CH₂⁷⁺ as a scalene triangle: a lower bound from the local energy of a combination of Slater functions

An electron moves around these fixed nuclei, with positions (x, y, z) in bohr:
  1: charge 6 at (0, 0, 0)
  2: charge 1 at (−0.27, −0.31, 0)
  3: charge 1 at (0.39, −0.28, 0)
E is the ground-state energy. In atomic units, without the constant repulsion between the nuclei, H = −∇²/2 + V, where V is the sum over the nuclei of −(charge)/(distance from the nucleus). Write Δ for ∇².
A variational calculation with many Gaussians gives E ≈ −22.497 (computed). The task is to prove a lower bound without a basis set.

Terms that are alike share a coefficient, and are written as sums:
  Σ is over all the nuclei
  Σ_A is over nucleus 1
  Σ_K is over the pair (1, 2), 0.41 apart
  Σ_L is over the pair (1, 3), 0.48 apart
  Σ_M is over the pair (2, 3), 0.66 apart
Inside a sum, a is the electron's distance from the first nucleus and b from the second. So |∇a| = 1 and Δa = 2/a, and c = ∇a·∇b is the cosine of the angle between the directions to the two nuclei. Also r² = x² + y² + z².

For a positive function P, which may have cusps but no kink across a surface, the local energy of φ = P is
  W = Hφ/φ = V − ΔP/(2P).
For any state ψ, integration by parts gives ⟨ψ|H − W|ψ⟩ = ∫|∇ψ − ψ∇φ/φ|²/2 ≥ 0, so E ≥ inf W (Barta's inequality). If P is a linear combination of fixed functions, W ≥ a given bound is one linear constraint on the coefficients for each point, so the best bound comes from linear programs, and needs no integrals. Only a few constraints are active. Adding a multiple of f to P changes W at the rate ((V − W)f − Δf/2)/P. The sum of these rates, weighted by the active constraints' Lagrange multipliers, is the rate at which the best bound starts to change, so it gives the coefficient's sign. The exception is an f that outgrows P far away, as a negative coefficient would then make P negative. Limits are for ε → 0⁺. Where W diverges, the constraint is that its leading coefficient is not negative, and the rates are those of that coefficient. The rates use the printed coefficients. Multipliers and optimized values are only computed. The multipliers add up to 1, apart from those where W diverges, and negligible ones are left out. “Proved” means that P > 0 and W ≥ the bound were verified for all configurations by interval arithmetic on boxes, with 1/r as a coordinate far away, and with each pole bounded through its coefficient. Proved bounds are rounded down, and the gaps and their percentages come from the bounds and E as printed.

Far away, W tends to −k²/2 if P falls off as exp(−kr), so the bound can only approach E if k ≤ √(−2E) ≈ 6.71. Start with equal orbitals on all the nuclei, P = Σ(exp(−5.9a)). At a nucleus, W has a pole with coefficient 5.9/P minus the charge. For one nucleus of each kind:
  nucleus 1: P ≈ 1.147, coefficient −0.856
  nucleus 2: P ≈ 1.109, coefficient 4.320
  nucleus 3: P ≈ 1.079, coefficient 4.468
A negative pole leaves W unbounded below, so this gives no bound.

Each new term comes from a scan of simple ones, with exponents and constants sized from the variational calculation. Every candidate in turn is added, with all the coefficients roughly optimized, and is set aside if that fails or makes them very large. One of the rest is picked by how close its bound comes to the computed E, with a penalty for a long formula. The other candidates shown are sampled afterwards, favouring those that gain, but leaving out any that beat it or nearly tie. Pairs of the candidates shown are tried too, though some may be skipped. A pair is kept only if it looks clearly better than those tried that include the term picked and have no tiny coefficient. The search also tries dropping a term that it added earlier. These tries are reported only when they are adopted.

Round 1. About 130 candidates are tried for a term βf, including these:
  f = Σ_L((a − b) exp(−5.9a)), Δf = Σ_L((2/a − 11.8(a − b)/a − 2/b + 11.8(c − 1) + 34.81(a − b)) exp(−5.9a)).
  f = Σ_L(ab exp(−5a − 5b)), Δf = Σ_L((2a/b + 2b/a − 10a(2 + c) − 10b(2 + c) + 2c + 50ab(1 + c)) exp(−5a − 5b)).
  f = Σ_K(ab exp(−5a − 5b)), Δf = Σ_K((2a/b + 2b/a − 10a(2 + c) − 10b(2 + c) + 2c + 50ab(1 + c)) exp(−5a − 5b)).
  f = Σ_A(exp(−5.9a)/(0.2 + a)), Δf = Σ_A((−11.8/(a(0.2 + a)) + 34.81/(0.2 + a) − 2/(a(0.2 + a)²) + 11.8/(0.2 + a)² + 2/(0.2 + a)³) exp(−5.9a)).
  f = Σ_L(exp(−2.95a − 5.9b)), Δf = Σ_L((−5.9/a − 11.8/b + 8.7025(5 + 4c)) exp(−2.95a − 5.9b)).
With all the coefficients optimized again:
  f | best β | bound
  Σ_L((a − b) exp(−5.9a)) | −1.0 | −36
  Σ_L(ab exp(−5a − 5b)) | −23 | −33
  Σ_K(ab exp(−5a − 5b)) | −19 | −33
  Σ_A(exp(−5.9a)/(0.2 + a)) | 0.55 | −31
  Σ_L(exp(−2.95a − 5.9b)) | no bound
Keep Σ_A(exp(−5.9a)/(0.2 + a)), so that P = Σ(exp(−5.9a)) + β Σ_A(exp(−5.9a)/(0.2 + a)).
With β = 0.6, E ≥ −31 is proved, which leaves a gap of 8.5 to the computed E.
At the optimum, the active constraint is:
  (1) (0.02, −0.17, 0), 0.17 from nucleus 1: multiplier 1

Round 2. About 130 candidates are tried for a term γf, including these:
  f = x exp(−5.9√(0.1 + r²))/(0.1 + r²), Δf = (−29.5x/((0.1 + r²)√(0.1 + r²)) − 10x/(0.1 + r²)² + 34.81r²x/(0.1 + r²)² + 29.5r²x/((0.1 + r²)²√(0.1 + r²)) + 8r²x/(0.1 + r²)³) exp(−5.9√(0.1 + r²)).
  f = y exp(−5.9√(0.05 + r²))/(0.05 + r²), Δf = (−29.5y/((0.05 + r²)√(0.05 + r²)) − 10y/(0.05 + r²)² + 34.81r²y/(0.05 + r²)² + 29.5r²y/((0.05 + r²)²√(0.05 + r²)) + 8r²y/(0.05 + r²)³) exp(−5.9√(0.05 + r²)).
  f = Σ_A(exp(−5.9a)), Δf = Σ_A((34.81 − 11.8/a) exp(−5.9a)).
  f = Σ_L(exp(−5a − 5b)), Δf = Σ_L((−10/a − 10/b + 50 + 50c) exp(−5a − 5b)).
  f = Σ_L(exp(−4.72a − 1.18b)), Δf = Σ_L((−9.44/a − 2.36/b + 1.3924(17 + 8c)) exp(−4.72a − 1.18b)).
With all the coefficients optimized again:
  f | rate at (1) | best γ | bound
  x exp(−5.9√(0.1 + r²))/(0.1 + r²) | 0.76 | no gain (meaning under about 1% of what is left to gain)
  y exp(−5.9√(0.05 + r²))/(0.05 + r²) | −21 | −0.072 | −29.3
  Σ_A(exp(−5.9a)) | 2.2 | 14 | −25.0
  Σ_L(exp(−5a − 5b)) | 0.88 | 0.91 | −30.7
  Σ_L(exp(−4.72a − 1.18b)) | 2.6 | 45 | −28.3
Keep Σ_A(exp(−5.9a)), so that P = Σ(exp(−5.9a)) + β Σ_A(exp(−5.9a)/(0.2 + a)) + γ Σ_A(exp(−5.9a)).
With γ = 14 and β = 0.11, E ≥ −25 is proved, which leaves a gap of 2.5.

Round 3. So far k = 5.9. Try other values in P = Σ(exp(−ka)) + β Σ_A(exp(−ka)/(0.2 + a)) + γ Σ_A(exp(−ka)), optimizing the coefficients for each:
  k = 4.8: set aside (meaning that the optimization failed, or made a coefficient far larger)
  k = 5.3: set aside
  k = 5.8: set aside
  k = 5.9: −24.96
  k = 6.3: set aside
  k = 6.7: −25.93
So k stays at 5.9.

Round 4. About 130 candidates are tried for a term δf, including these:
  f = Σ_M(exp(−4.72a − 1.18b)), Δf = Σ_M((−9.44/a − 2.36/b + 1.3924(17 + 8c)) exp(−4.72a − 1.18b)).
  f = Σ_K((b − a) exp(−5.9b)), Δf = Σ_K((−2/a + 2/b − 11.8(b − a)/b + 11.8(c − 1) + 34.81(b − a)) exp(−5.9b)).
  f = Σ_L((b² − a²) exp(−20b)), Δf = Σ_L((40a²/b − 120b − 400a² + 80ac + 400b²) exp(−20b)).
  f = Σ_K(ab exp(−10a − 10b)), Δf = Σ_K((2a/b + 2b/a − 20a(2 + c) − 20b(2 + c) + 2c + 200ab(1 + c)) exp(−10a − 10b)).
  f = x exp(−5.9√(0.1 + r²))/(0.1 + r²).
With all the coefficients optimized again:
  f | best δ | bound
  Σ_M(exp(−4.72a − 1.18b)) | 2.6 | −24.64
  Σ_K((b − a) exp(−5.9b)) | 1.0 | −24.37
  Σ_L((b² − a²) exp(−20b)) | no gain
  Σ_K(ab exp(−10a − 10b)) | 78 | −24.46
  x exp(−5.9√(0.1 + r²))/(0.1 + r²) | −0.45 | −24.72
Keep Σ_K((b − a) exp(−5.9b)), so that P = Σ(exp(−5.9a)) + β Σ_A(exp(−5.9a)/(0.2 + a)) + γ Σ_A(exp(−5.9a)) + δ Σ_K((b − a) exp(−5.9b)).
With δ = 1, γ = 17 and β = 0.16, E ≥ −24.39 is proved, which leaves a gap of 1.9.
At the optimum, the active constraints are:
  (1) (0.19, −0.18, 0), 0.22 from nucleus 3: multiplier 0.79
  (2) (0, −0.06, 0), 0.060 from nucleus 1: multiplier 0.16
  (3) (−0.12, −0.19, 0), 0.19 from nucleus 2: multiplier 0.05
  (4) (ε − 0.27, −0.31, 0), on nucleus 2: the coefficient of 1/ε in W, multiplier 0.043

Round 5. About 130 candidates are tried for a term ηf, including these:
  f = Σ_K((a − b) exp(−5.9a)), Δf = Σ_K((2/a − 11.8(a − b)/a − 2/b + 11.8(c − 1) + 34.81(a − b)) exp(−5.9a)).
  f = Σ_M(ab exp(−5a − 5b)), Δf = Σ_M((2a/b + 2b/a − 10a(2 + c) − 10b(2 + c) + 2c + 50ab(1 + c)) exp(−5a − 5b)).
  f = Σ_M(exp(−5.9a − 2.95b)), Δf = Σ_M((−11.8/a − 5.9/b + 8.7025(5 + 4c)) exp(−5.9a − 2.95b)).
  f = Σ_L((a + b)² exp(−2.95a − 2.95b)), Δf = Σ_L((4(a + b)/a − 5.9(a + b)²/a + 4(a + b)/b − 5.9(a + b)²/b + 4(1 + c) − 23.6(1 + c)(a + b) + 17.405(1 + c)(a + b)²) exp(−2.95a − 2.95b)). It outgrows P far away, so η ≥ 0.
  f = y exp(−5.9√(0.1 + r²))/(0.1 + r²), Δf = (−29.5y/((0.1 + r²)√(0.1 + r²)) − 10y/(0.1 + r²)² + 34.81r²y/(0.1 + r²)² + 29.5r²y/((0.1 + r²)²√(0.1 + r²)) + 8r²y/(0.1 + r²)³) exp(−5.9√(0.1 + r²)).
  f = y² exp(−5.9√(0.05 + r²))/(0.05 + r²), Δf = (2/(0.05 + r²) − 41.3y²/((0.05 + r²)√(0.05 + r²)) − 14y²/(0.05 + r²)² + 34.81r²y²/(0.05 + r²)² + 29.5r²y²/((0.05 + r²)²√(0.05 + r²)) + 8r²y²/(0.05 + r²)³) exp(−5.9√(0.05 + r²)).
With all the coefficients optimized again:
  f | rates at (1), (2), (3), (4) | weighted sum | best η | bound
  Σ_K((a − b) exp(−5.9a)) | 0.058, −0.22, 0.62, 0.022 | 0.043 | no gain
  Σ_M(ab exp(−5a − 5b)) | 0.0092, −0.014, 0.0031, −0.011 | 0.0047 | no gain
  Σ_M(exp(−5.9a − 2.95b)) | 0.083, −0.17, 0.22, 0.31 | 0.063 | 2.9 | −24.31
  Σ_L((a + b)² exp(−2.95a − 2.95b)) | −0.19, −0.42, −0.034, −0.024 | −0.22 | no gain
  y exp(−5.9√(0.1 + r²))/(0.1 + r²) | −0.65, −0.065, −0.84, 0.027 | −0.56 | −1.8 | −23.65
  y² exp(−5.9√(0.05 + r²))/(0.05 + r²) | 0.24, −0.19, 0.48, −0.014 | 0.18 | 1.3 | −24.27
Keep y exp(−5.9√(0.1 + r²))/(0.1 + r²), so that P = Σ(exp(−5.9a)) + β Σ_A(exp(−5.9a)/(0.2 + a)) + γ Σ_A(exp(−5.9a)) + δ Σ_K((b − a) exp(−5.9b)) + ηy exp(−5.9√(0.1 + r²))/(0.1 + r²).
With η = −1.8, δ = 0.9, γ = 19 and β = 0.3, E ≥ −23.68 is proved, which leaves a gap of 1.2.

In all, P = Σ(exp(−5.9a)) + 0.3 Σ_A(exp(−5.9a)/(0.2 + a)) + 19 Σ_A(exp(−5.9a)) + 0.9 Σ_K((b − a) exp(−5.9b)) − 1.8y exp(−5.9√(0.1 + r²))/(0.1 + r²)
gives E ≥ −23.68. The gap is 5.3% of the binding energy, −E.